Is the CCSD density matrix that of any state? Silylethylene (H₃SiCHCH₂) with Si–H4 at 2.9 Å, (6e, 6o)

The model geometry is Cs, with these bond lengths in Å: C1–C2 1.32; Si–C2 1.88; C1–H1 1.08; C1–H2 1.08; C2–H3 1.08; Si–H4 1.46; Si–H5, Si–H6 1.47. Angles: C1–C2–Si 125°, H3–C2–Si 117°, H4–Si–C2 110°, H5–Si–C2 109°, H1–C1–C2 123°, H2–C1–C2 122°. Dihedrals: H5–Si–C2–C1 121°, C1–C2–Si–H4 0°, H1–C1–C2–Si 180°, H2–C1–C2–Si 0°, H3–C2–Si–H4 180°. From there Si–H4 is set to 2.9 Å, the pieces moving rigidly. H is the Coulomb Hamiltonian of 6 electrons in the 6 natural orbitals of a ¹A′ CASSCF/6-31G solution, with 13 inner orbitals (11 a′, 2 a″) kept full. This finite model is defined by its integrals in double precision, and its lower bounds say nothing about the continuum.

Orbitals (Cs labels; main atomic weights):
1 (a′): σ(C2–H3); H3 1s 43%, C2 2p 41%
2 (a″): π(C1–C2); C2 2p 50%, C1 2p 48%
3 (a′): σ(Si–H4); H4 1s 53%, Si 3p 37%
4 (a′): σ*(Si–H4); H4 1s 46%, Si 3p 40%
5 (a″): π*(C1–C2); C1 2p 51%, C2 2p 48%
6 (a′): σ*(C2–H3); H3 1s 53%, C2 2p 27%

The determinant Φ with occupations |222000⟩ lies at −367.8713 hartree. E is H's lowest singlet eigenvalue, in millihartree (mEh) from there, and −E will be called the correlation energy. Which positivity conditions do the CCSD moments break, and does that take the CCSD energy below E?

Energy bounds are rounded outwards (lower ones down, upper ones up), and the Hartree–Fock, MP2, CCSD and CCSD(T) energies towards E. The bounds' gaps, and the percentages that follow, come from the printed numbers.

⟨H⟩ is linear in the one- and two-electron density matrices (the moments), so its minimum under conditions that every state obeys is a lower bound, here certified in interval arithmetic. The minimizing moments are called the optimum. With annihilators a, occupations n = a†a and their total N, ⟨B†B⟩ ≥ 0 for any linear combination B of monomials aa (D), a†a† (Q) or a†a (G). For aaa (T1) or a†aa (T2), the three-electron terms cancel in ⟨B†B + BB†⟩ ≥ 0. The moments are spin-invariant, and obey the sum rules ⟨X(N − 6)⟩ = ⟨XS_z⟩ = 0 for X = 1 or a†a.

Full CI (95 ¹A′ functions) gives a state Ψ with the leading weights |222000⟩ 0.776, |220200⟩ 0.171, |202020⟩ 0.035, |200220⟩ 0.0078, |022002⟩ 0.0062, |112011⟩ 0.0016. Ψ proves E ≤ −118.194 and is numerically exact, so a lower bound's gap to that is its own slack. MP2, CCSD (iterated from the CISD amplitudes) and CCSD(T) are floating-point values for the same H, on the restricted Hartree–Fock solution that Φ relaxes to. Its HOMO–LUMO gap is 0.34 hartree. In mEh from Φ, it lies at −0.777, MP2 at −62.462, CCSD at −117.995 and CCSD(T) at −118.144.

The CCSD moments are symmetrized matrix elements between its left (Λ) and right states. They obey the sum rules and give its energy, but since the two states differ, squares need not be positive. Like the optima, they are uncertified. In this selection, n with no arrow counts both spins.
rounded mean of | Ψ | CCSD | DQG+T1+T2 | DQG
n₁ | 1.982 | 1.982 | 1.982 | 1.980
n₂ | 1.912 | 1.912 | 1.912 | 1.909
n₃ | 1.639 | 1.640 | 1.639 | 1.639
n₄ | 0.361 | 0.360 | 0.361 | 0.361
n₅ | 0.089 | 0.088 | 0.089 | 0.091
n₆ | 0.018 | 0.018 | 0.018 | 0.020
a†₄↑a†₄↓a₃↓a₃↑ | −0.384 | −0.384 | −0.384 | −0.384
a†₅↑a†₅↓a₂↓a₂↑ | −0.203 | −0.203 | −0.203 | −0.205
a†₆↑a†₆↓a₁↓a₁↑ | −0.088 | −0.088 | −0.088 | −0.093

An eigenvalue is the least value of a condition's mean square over B with coefficients of norm 1. For the CCSD moments:
condition | eigenvalue | its operator B
D | −0.00010 | 0.64 a₆↓a₆↑ + 0.45 a₆↓a₄↑ − 0.45 a₆↑a₄↓ + 0.29 a₄↓a₄↑ − 0.27 a₅↓a₅↑ + …
Q | −0.00011 | 0.60 a†₁↑a†₁↓ − 0.43 a†₁↑a†₃↓ + 0.43 a†₁↓a†₃↑ − 0.38 a†₂↑a†₂↓ + 0.30 a†₃↑a†₃↓ + …
G | −0.00066 | 0.48 a†₂↑a₅↑ + 0.48 a†₂↓a₅↓ + 0.46 a†₃↑a₄↑ + 0.46 a†₃↓a₄↓ + 0.21 a†₄↑a₃↑ + …
T1 | −0.00002 | 0.69 a₅↑a₄↑a₃↓ − 0.65 a₅↑a₄↓a₃↑ + 0.20 a₄↓a₃↑a₂↑ − 0.18 a₄↑a₃↓a₂↑ + …
T2 | −0.0034 | 0.52 a†₃↓a₄↓a₄↑ − 0.51 n₄↑a₃↑ − 0.51 n₄↓a₃↑ + 0.35 n₃↓a₃↑ − 0.14 n₅↑a₃↑ + …

CCSD violates D, for example on orbitals 3 [σ(Si–H4)], 4 [σ*(Si–H4)] and 6 [σ*(C2–H3)]. Take B₁ = a₃↓a₃↑, B₂ = a₄↓a₄↑ and B₃ = a₆↓a₄↑.
rounded mean of | Ψ | CCSD
B₁†B₁ = n₃↑n₃↓ | 0.819132 | 0.819711
B₂†B₂ = n₄↑n₄↓ | 0.180564 | 0.180076
B₃†B₃ = n₄↑n₆↓ | 0.001681 | 0.000047
B₁†B₂ = a†₃↑a†₃↓a₄↓a₄↑ | −0.384494 | −0.384178
B₁†B₃ = a†₃↑a†₃↓a₆↓a₄↑ | −0.001410 | −0.001485
B₂†B₃ = n₄↑a†₄↓a₆↓ | 0.000537 | 0.000630
For B = 7B₁ + 15B₂ + 13B₃, the last column gives ⟨B†B⟩ = 49×0.819711 + 225×0.180076 + 169×0.000047 − 210×0.384178 − 182×0.001485 + 390×0.000630 = −0.011068, against 0.257527 in Ψ.

CCSD violates Q, for example on orbitals 2 [π(C1–C2)], 3 [σ(Si–H4)], 4 [σ*(Si–H4)] and 5 [π*(C1–C2)]. Take B₁ = a†₄↑a†₅↑ and B₂ = a†₂↑a†₃↑.
rounded mean of | Ψ | CCSD
B₁†B₁ = (1−n₄↑)(1−n₅↑) = 1 − n₄↑ − n₅↑ + n₄↑n₅↑ | 0.783076 | 0.775626
B₂†B₂ = (1−n₂↑)(1−n₃↑) = 1 − n₂↑ − n₃↑ + n₂↑n₃↑ | 0.008052 | −0.000001
B₁†B₂ = a₅↑a₄↑a†₂↑a†₃↑ = a†₂↑a†₃↑a₅↑a₄↑ | −0.005106 | −0.003550
The last column's −0.000001 for B₂ is already impossible, and the cross term makes it worse. For B = B₁ + 133B₂, ⟨B†B⟩ = 0.775626 − 17689×0.000001 − 266×0.003550 = −0.186363, against 141.856708 in Ψ.

CCSD violates T2, for example on orbitals 2 [π(C1–C2)], 3 [σ(Si–H4)] and 4 [σ*(Si–H4)]. Take B₁ = a†₃↓a₄↓a₄↑, B₂ = n₂↑a₃↑ and B₃ = n₄↑a₃↑, with {B₁†, B₂} = 0 (braces are anticommutators).
rounded mean of | Ψ | CCSD
{B₁†, B₁} = (1−n₃↓)n₄↑n₄↓ + n₃↓(1−n₄↑)(1−n₄↓) = n₃↓ − n₃↓n₄↑ − n₃↓n₄↓ + n₄↑n₄↓ | 0.9996 | 0.9997
{B₂†, B₂} = n₂↑n₃↑ + n₂↑(1−n₃↑) | 0.9559 | 0.9559
{B₃†, B₃} = n₃↑n₄↑ + (1−n₃↑)n₄↑ | 0.1807 | 0.1802
{B₁†, B₃} = a†₄↑a₄↑a₃↑a†₄↑a†₄↓a₃↓ = −a†₄↑a†₄↓a₃↓a₃↑ | 0.3845 | 0.3842
{B₂†, B₃} = n₂↑n₃↑n₄↑ + n₂↑(1−n₃↑)n₄↑ = n₂↑n₄↑ | 0.1727 | 0.1802
For B = 2B₁ + B₂ − 5B₃, the last column gives ⟨B†B + BB†⟩ = 4×0.9997 + 0.9559 + 25×0.1802 − 20×0.3842 − 10×0.1802 = −0.0263, against 0.0548 in Ψ.

The lower bounds L are:
conditions | L | gap over −E | seconds
DQ | −274.270 | 132% | 0.04
DQG | −120.402 | 1.9% | 0.09
DQG+T1 | −118.480 | 0.24% | 0.2
DQG+T1+T2 | −118.225 | 0.026% | 0.8
Each comes with an identity ⟨H⟩ − L = a sum of squares, which holds for any moments that obey the sum rules. Split by condition, the certificates found give, in mEh:
certificate | moments | D | Q | G | T1 | T2 | rounding | ⟨H⟩ − L
DQ | Ψ | 66.352 | 89.723 | – | – | – | 0.001 | 156.076
DQ | CCSD | 66.717 | 89.558 | – | – | – | 0.000 | 156.275
DQG | Ψ | 0.491 | 0.162 | 1.554 | – | – | 0.001 | 2.208
DQG | CCSD | 0.465 | 0.148 | 1.794 | – | – | 0.000 | 2.407
DQG+T1 | Ψ | 0.032 | 0.016 | 0.157 | 0.079 | – | 0.002 | 0.286
DQG+T1 | CCSD | 0.019 | 0.016 | 0.362 | 0.088 | – | 0.000 | 0.485
DQG+T1+T2 | Ψ | 0.000 | 0.000 | 0.016 | 0.001 | 0.013 | 0.001 | 0.031
DQG+T1+T2 | CCSD | 0.007 | 0.000 | 0.093 | 0.004 | 0.125 | 0.001 | 0.230

CCSD is at least 0.199 mEh above E (about 0.17% of −E), although no state has its moments. CCSD(T) is at least 0.050 mEh above E (about 0.042% of −E). MP2 is at least 55.732 mEh above E (about 47% of −E).